XY triangular-lattice fragment of seven spins with a staggered mode

With Pauli matrices X, Y, Z, and no cut-off on the quanta, whose energy is the unit,
H = h + a†a + gV(a + a†), g = 0.2,
h = 0.5(Z₁ + Z₂ + Z₃ + Z₄ + Z₅ + Z₆ + Z₇) + X₁X₂ + Y₁Y₂ + X₂X₃ + Y₂Y₃ + X₂X₄ + Y₂Y₄ + X₂X₅ + Y₂Y₅ + X₃X₄ + Y₃Y₄ + X₃X₆ + Y₃Y₆ + X₄X₅ + Y₄Y₅ + X₆X₇ + Y₆Y₇,
V = Z₁ − Z₂ + Z₃ + Z₄ + Z₅ − Z₆ + Z₇.
Enclose the lowest energy E.

Bounds, which may include a small safety margin, are rounded outwards (lower ones down, upper ones up). Gaps come from the printed numbers.

h has the lowest level −8.653. With |A|² = A†A, dropping |a + gV|² leaves h − 0.04V² ≥ −9.034, where
V² = 7 − 2(Z₁Z₂ − Z₁Z₃ − Z₁Z₄ − Z₁Z₅ + Z₁Z₆ − Z₁Z₇ + Z₂Z₃ + Z₂Z₄ + Z₂Z₅ − Z₂Z₆ + Z₂Z₇ − Z₃Z₄ − Z₃Z₅ + Z₃Z₆ − Z₃Z₇ − Z₄Z₅ + Z₄Z₆ − Z₄Z₇ + Z₅Z₆ − Z₅Z₇ + Z₆Z₇).
The bound ignores the commutators
C = [h, V] = 4i(X₁Y₂ − Y₁X₂ − X₂Y₃ + Y₂X₃ − X₂Y₄ + Y₂X₄ − X₂Y₅ + Y₂X₅ + X₃Y₆ − Y₃X₆ − X₆Y₇ + Y₆X₇),
D = [V, C] = −16(X₁X₂ + Y₁Y₂ + X₂X₃ + Y₂Y₃ + X₂X₄ + Y₂Y₄ + X₂X₅ + Y₂Y₅ + X₃X₆ + Y₃Y₆ + X₆X₇ + Y₆Y₇),
C†C = 192 − 32(Z₁Z₂ − X₁X₃ − Y₁Y₃ − X₁X₄ − Y₁Y₄ − X₁X₅ − Y₁Y₅ + Z₂Z₃ + Z₂Z₄ + Z₂Z₅ − X₂X₆ − Y₂Y₆ − X₃X₄ − Y₃Y₄ − X₃X₅ − Y₃Y₅ + Z₃Z₆ − X₃X₇ − Y₃Y₇ − X₄X₅ − Y₄Y₅ + Z₆Z₇) + 32(X₁Y₂X₃Y₆ − X₁Y₂Y₃X₆ − Y₁X₂X₃Y₆ + Y₁X₂Y₃X₆ − X₁Y₂X₆Y₇ + X₁Y₂Y₆X₇ + Y₁X₂X₆Y₇ − Y₁X₂Y₆X₇ − X₂X₃Y₄Y₆ + X₂Y₃Y₄X₆ + Y₂X₃X₄Y₆ − Y₂Y₃X₄X₆ − X₂X₃Y₅Y₆ + X₂Y₃Y₅X₆ + Y₂X₃X₅Y₆ − Y₂Y₃X₅X₆ + X₂Y₃X₆Y₇ − X₂Y₃Y₆X₇ − Y₂X₃X₆Y₇ + Y₂X₃Y₆X₇ + X₂Y₄X₆Y₇ − X₂Y₄Y₆X₇ − Y₂X₄X₆Y₇ + Y₂X₄Y₆X₇ + X₂Y₅X₆Y₇ − X₂Y₅Y₆X₇ − Y₂X₅X₆Y₇ + Y₂X₅Y₆X₇).

Eigenstates have ⟨[H, Va]⟩ = ⟨(C − V)a − gV²⟩ = 0. Adding cg times this and its adjoint turns the square into |a + g(1 − c)V − gcC|², and leaves h − g²[(1 + c²)V² − c(1 − c)D + c²C†C]. Its lowest level, a lower bound on E for any c, is at least −8.942 at c = 0.03, −8.895 at 0.05, −8.825 at 0.1, −8.827 at 0.15 and −8.903 at 0.2 (near the best of eleven values tried, 60 ms in all). For c = 0.1 the operator is
h − 0.0404V² + 0.0036D − 0.0004C†C.

The adiabatic bound works with the coordinate q = (a + a†)/2 instead. The zero-point energy of an oscillator of frequency κ gives a†a ≥ (1 − κ²)q² − (1 − κ)/2, and what is left can be minimized at each q. The lowest level of h + 0.4qV is concave in q, so it lies above its chords, and its slope is at most 2.8 in size. At q = −1.6, −1.4, …, 1.6 it is at least −8.903, −8.687, −8.52, −8.497, −8.49, −8.502, −8.533, −8.583, −8.653, −8.744, −8.855, −8.985, −9.134, −9.302, −9.593, −9.927, −10.279. With κ = 0.55 the worst piece is −8.595 − 0.65q + 0.6975q² − 0.225, at q ≈ 0.466, so E ≥ −8.972. A finer and wider grid gives −8.957 at κ = 0.6, and a coherent state at q = 0.25 gives E ≤ −8.706.

Ritz gives −8.744 with 1 quantum, −8.7594 with 2 and −8.761791 with 4. From below, E ≥ x if every 128×128 pivot Fₙ = h + n − x − (n + 1)g²VFₙ₊₁⁻¹V is positive, where a completed square shows Fₙ ≥ n/2 for large n. With that and Ritz at 20 quanta, E is in [−8.7618174, −8.7618173] (0.4 s). Relative to the shift from h's level (≈ 0.109) the gaps are 250% (square), 58% (commutator) and 179% (adiabatic).

uncertified means | h | V² | D | C†C
lowest level at c = 0 | −8.63 | 10.08 | 87.13 | 249.46
at c = 0.1 | −8.63 | 10.03 | 87.05 | 252.33
Ritz state, with ⟨a†a⟩ ≈ 0.084 | −8.59 | 9.85 | 86.42 | 261.96

As g varies, with the lower bounds on the left:
g | square | commutator (c) | adiabatic (κ) | E | coherent state
0.05 | −8.676 | −8.663 (0.1) | −8.709 (0.94) | [−8.659, −8.658] | −8.655
0.1 | −8.745 | −8.693 (0.1) | −8.776 (0.85) | [−8.677, −8.676] | −8.663
0.15 | −8.862 | −8.745 (0.1) | −8.855 (0.75) | [−8.710, −8.709] | −8.678
0.2 | −9.034 | −8.825 (0.1) | −8.957 (0.6) | [−8.762, −8.761] | −8.706
0.3 | −9.865 | −9.469 (0.1) | −9.750 (0.1) | [−9.353, −9.352] | −9.274
0.4 | −12.176 | −11.758 (0.05) | −12.061 (0.05) | [−11.616, −11.615] | −11.569